A ring of 15 squares around 1/4 of a flux quantum

· · A B C
D E F G H
I J ○ K ·
L M N O ·

A flux f = 1/4 threads the hole ○, and the lettered unit squares are field-free, with Neumann walls. Bound the lowest eigenvalue λ₁ of the continuum magnetic Laplacian.

Bounds, including those on the difference between two levels, are rounded outwards (lower ones down, upper ones up). Gaps and that difference come from the printed bounds.

For an upper bound, let ψ have constant modulus, and let its phase change only across the strips from the hole to the outside: K and N of length 1; AF and IJ of length 2. They add like resistors, to Σ1/length = 3, so λ₁ ≤ (π/2)²/(15×3) ≤ 0.0549.

From below, split ψ into its means on the squares and a remainder, which costs at least π². That gives 1/λ₁ ≤ 1/a + 1/π², where a is the lowest level of the squares' graph Laplacian, with the phase π/2 on MN. Less 0.0225, that matrix has these Gaussian pivots:

square | neighbours | diagonal | pivot
A | B F | 1.9775 | 1.978
B | A C G | 2.9775 | 2.472
C | B H | 1.9775 | 1.573
D | E I | 1.9775 | 1.978
E | D F J | 2.9775 | 2.472
F | A E G | 2.9775 | 1.937
G | B F H K | 3.9775 | 2.653
H | C G | 1.9775 | 0.655
I | D J L | 2.9775 | 2.330
J | E I M | 2.9775 | 1.720
K | G O | 1.9775 | 1.157
L | I M | 1.9775 | 1.356
M | J L N | 2.9775 | 1.050
N | M O | 1.9775 | 1.025
O | K N | 1.9775 | 0.0015

All 15 are positive, so a > 0.0225 and λ₁ ≥ 0.0224. On Crouzeix–Raviart triangles of diameter h:

h | edges | Liu's bound | linear Ritz | gap/Ritz | time
1 | 101 | 0.0252 | 0.0334 | 25% | 10 ms
1/2 | 382 | 0.0272 | 0.0306 | 11% | 30 ms
1/4 | 1484 | 0.0281 | 0.0295 | 4.7% | 50 ms
1/8 | 5848 | 0.02851 | 0.02904 | 1.8% | 0.2 s

Given Liu's bound on a higher level, Lehmann–Goerisch with quartic elements encloses two.

f | graph bound | given | λ₁ | λ₂ | strips' bound
1/10 | 0.00369 | λ₃ ≥ 0.631 | 0.004736 to 0.004737 | 0.2825 to 0.2826 | π²/1125 ≤ 0.00878
1/5 | 0.0145 | λ₃ ≥ 0.65 | 0.01865 to 0.01866 | 0.2526 to 0.2527 | 4π²/1125 ≤ 0.0351
1/4 | 0.0224 | λ₃ ≥ 0.661 | 0.02876 to 0.02877 | 0.2335 to 0.2336 | π²/180 ≤ 0.0549
3/10 | 0.0317 | λ₃ ≥ 0.671 | 0.04067 to 0.04068 | 0.2131 to 0.2132 | π²/125 ≤ 0.0790
2/5 | 0.0531 | λ₃ ≥ 0.686 | 0.06762 to 0.06764 | 0.1735 to 0.1736 | 16π²/1125 ≤ 0.141
9/20 | 0.0626 | λ₃ ≥ 0.691 | 0.07957 to 0.07958 | 0.1581 to 0.1582 | 9π²/500 ≤ 0.178
1/2 | 0.0669 | λ₃ ≥ 0.692 | 0.08489 to 0.08490 | 0.1517 to 0.1518 | π²/45 ≤ 0.220

At f = 1/2 they avoid crossing by 0.0668 to 0.0670, and the lower quartic state has these probabilities, in percent and uncertified:

   ·    · 10.1 10.3 10.7
 8.1  8.2  8.7  8.2  9.5
 6.8  6.0    ○  3.3    ·
 5.6  3.5  0.6  0.4    ·